Temple and Schur bounds for Mn₅ as a ring of 5 with second-neighbour bonds

All 5 sites are Mn³⁺ (s = 2). H = Σ J Sᵢ·Sⱼ over 10 bonds (model values, cm⁻¹):
J = 20 on 2–4, 2–5
J = 10 on 1–3, 1–4, 3–5
J = −10 on 4–5
J = 4 on 1–2, 1–5, 2–3
J = 3 on 3–4
Bound E(S), the lowest energy of total spin S, and find the ground state's spin.

Bounds are rounded outwards (lower ones down, upper ones up), and the squared elements w and the terms of Schur's sum are rounded up. Errors and differences come from the printed numbers.

With S(…) summing spins, H is H₀ = 10 S₁·S₃ − 10 S₄·S₅ + 20 S₂·S(4,5) + 4 S(1,3)·S(2,4,5) plus V = 6 S₁·S₄ − S₃·S₄ + 6 S₃·S₅. If S(1,3), S(4,5) and S(2,4,5) have spins a, b and c, H₀ has Kambe's levels ε = 3 a(a+1) − 15 b(b+1) + 8 c(c+1) + 2 S(S+1) − 60. Piece by piece,
  6 S₁·S₄ ≥ −6×2×(2 + 1) = −36
  −S₃·S₄ ≥ −2×2 = −4
  6 S₃·S₅ ≥ −6×2×(2 + 1) = −36
So V ≥ −36 − 4 − 36 = −76.

By Weyl, a sector's nth level is at least its nth ε − 76; ρ is this bound for n = 2. Its first Kambe state has ⟨H⟩ = η ≥ E, where each bond of V adds J × projection factors × the dot product of the groups it joins. V's squared elements w to other states follow from 6j symbols, and only nonzero ones are listed. Temple gives E ≥ η − Σw/(ρ − η) if η < ρ. The Schur complement gives E ≥ L if L < ρ and Σ w/(ε − 76 − L) ≤ η − L.

S = 0, 16 multiplets: (a, b, c) = (2, 4, 2) at ε = −294, (3, 4, 3) at −228, (1, 3, 1) at −218, (2, 3, 2) at −174, …
  η = −294 + 6×(1/2)×(5/6)×(−6) − 1×(1/2)×(5/6)×(−6) + 6×(1/2)×(5/6)×(−6) = −321.5, and ρ = −304.
  To (3, 4, 3) at −228: w = (6 + 1 − 6)²×10/7 < 1.429
  To (1, 3, 1) at −218: w = (6 + 1 + 6)²×27/10 = 456.3
  To (2, 3, 2) at −174: w = (6 − 1 − 6)²×9/28 < 0.3215
  To (3, 3, 3) at −108: w = (6 + 1 + 6)²×6/245 < 4.139
  Temple: E ≥ −321.5 − 462.1895/17.5 ≥ −347.92.
  Schur: L = −333.22 works, as 1.429/29.22 + 456.3/39.22 + 0.3215/83.22 + 4.139/149.22 ≤ 0.049 + 11.635 + 0.004 + 0.028 = 11.716 ≤ 11.72.

S = 1, 45 multiplets: (a, b, c) = (1, 4, 2) at ε = −302, (2, 4, 2) at −290, (3, 4, 2) at −272, (2, 4, 3) at −242, …
  η = −302 + 6×(1/2)×(5/6)×(−3) − 1×(1/2)×(5/6)×(−3) + 6×(1/2)×(5/6)×(−3) = −315.75, and ρ = −366.
  To (2, 4, 2) at −290: w = (6 + 1 − 6)²×35/16 = 2.1875
  To (2, 4, 3) at −242: w = (6 + 1 − 6)²×7/4 = 1.75
  To (0, 3, 1) at −220: w = (6 + 1 + 6)²×18/7 < 434.6
  To (1, 3, 1) at −214: w = (6 − 1 − 6)²×9/56 < 0.1608
  To (2, 3, 1) at −202: w = (6 + 1 + 6)²×9/200 = 7.605
  To (1, 3, 2) at −182: w = (6 − 1 − 6)²×9/112 < 0.08036
  To (2, 3, 2) at −170: w = (6 + 1 + 6)²×9/80 < 19.02
  To (2, 3, 3) at −122: w = (6 + 1 + 6)²×3/100 = 5.07
  Temple fails, as η ≥ ρ.
  Schur: L = −366.05 works, as 2.1875/0.05 + 1.75/48.05 + 434.6/70.05 + 0.1608/76.05 + 7.605/88.05 + 0.08036/108.05 + 19.02/120.05 + 5.07/168.05 ≤ 43.75 + 0.037 + 6.205 + 0.003 + 0.087 + 0.001 + 0.159 + 0.031 = 50.273 ≤ 50.3.

S = 2, 65 multiplets: (a, b, c) = (0, 4, 2) at ε = −300, (1, 4, 2) at −294, (2, 4, 2) at −282, (3, 4, 2) at −264, …
  η = −300 + 0 + 0 + 0 = −300, and ρ = −370.
  To (1, 4, 2) at −294: w = (6 + 1 − 6)²×25/3 < 8.334
  To (1, 4, 3) at −246: w = (6 + 1 − 6)²×5/3 < 1.667
  To (1, 3, 1) at −206: w = (6 + 1 + 6)²×54/35 < 260.8
  To (1, 3, 2) at −174: w = (6 + 1 + 6)²×3/7 < 72.43
  To (1, 3, 3) at −126: w = (6 + 1 + 6)²×1/35 < 4.829
  Temple fails, as η ≥ ρ.
  Schur: L = −370.13 works, as 8.334/0.13 + 1.667/48.13 + 260.8/88.13 + 72.43/120.13 + 4.829/168.13 ≤ 64.108 + 0.035 + 2.96 + 0.603 + 0.029 = 67.735 ≤ 70.13.

S = 3, 70 multiplets: (a, b, c) = (1, 4, 2) at ε = −282, (2, 4, 2) at −270, (3, 4, 2) at −252, (0, 4, 3) at −240, …
  η = −282 + 6×(1/2)×(5/6)×2 − 1×(1/2)×(5/6)×2 + 6×(1/2)×(5/6)×2 = −1637/6, between −272.834 and −272.833, and ρ = −346.
  To (2, 4, 2) at −270: w = (6 + 1 − 6)²×35/6 < 5.834
  To (0, 4, 3) at −240: w = (6 + 1 − 6)²×25/21 < 1.191
  To (1, 4, 3) at −234: w = (6 − 1 + 6)²×25/126 < 24.01
  To (2, 4, 3) at −222: w = (6 + 1 − 6)²×1/2 = 0.5
  To (2, 3, 1) at −182: w = (6 + 1 + 6)²×81/50 = 273.78
  To (1, 3, 2) at −162: w = (6 − 1 − 6)²×1/28 < 0.03572
  To (2, 3, 2) at −150: w = (6 + 1 + 6)²×3/10 = 50.7
  To (0, 3, 3) at −120: w = (6 + 1 + 6)²×1/49 < 3.449
  To (1, 3, 3) at −114: w = (6 − 1 − 6)²×1/294 < 0.003402
  To (2, 3, 3) at −102: w = (6 + 1 + 6)²×3/350 < 1.449
  Temple fails, as η ≥ ρ.
  Schur: L = −346.09 works, as 5.834/0.09 + 1.191/30.09 + 24.01/36.09 + 0.5/48.09 + 273.78/88.09 + 0.03572/108.09 + 50.7/120.09 + 3.449/150.09 + 0.003402/156.09 + 1.449/168.09 ≤ 64.823 + 0.04 + 0.666 + 0.011 + 3.108 + 0.001 + 0.423 + 0.023 + 0.001 + 0.009 = 69.105 ≤ 73.256.

Diagonalization certifies −326.4860 ≤ E(0) ≤ −326.4859. Errors from that upper end, relative to η − E ≈ −321.5 + 326.4859 = 4.9859, with Schur and Ritz keeping the lowest Kambe states exactly:
  Weyl: ≥ −370 (873%)
  Temple: ≥ −347.92 (430%)
  1 state: ≥ −333.22 (135%), ≤ −321.5 (100%)
  2 states: ≥ −333.20 (135%), ≤ −321.52 (99.6%)
  3 states: ≥ −326.68 (3.9%), ≤ −326.21 (5.5%)
  5 states: ≥ −326.4944 (0.17%), ≤ −326.448 (0.76%)
  9 states: ≥ −326.4881 (0.044%), ≤ −326.4810 (0.098%)
Second-order perturbation theory, −321.5 − 1.429/66 − 456.3/76 − 0.3215/120 − 4.139/186 ≈ −327.55, is too low by 21% of η − E.

For other spins Weyl gives E(4) ≥ −330 from (2, 4, 2), E(5) ≥ −292 from (3, 4, 2), E(6) ≥ −244 from (4, 4, 2), and no less for the rest. Schur improves that to E(4) ≥ −312.06. That leaves S = 0, 1, 2 and 3 open. With every sector diagonalized, E(0) ≤ −326.4859 and any other spin has E ≥ −321.028, so 0 is lowest, by at least 5.4579 cm⁻¹.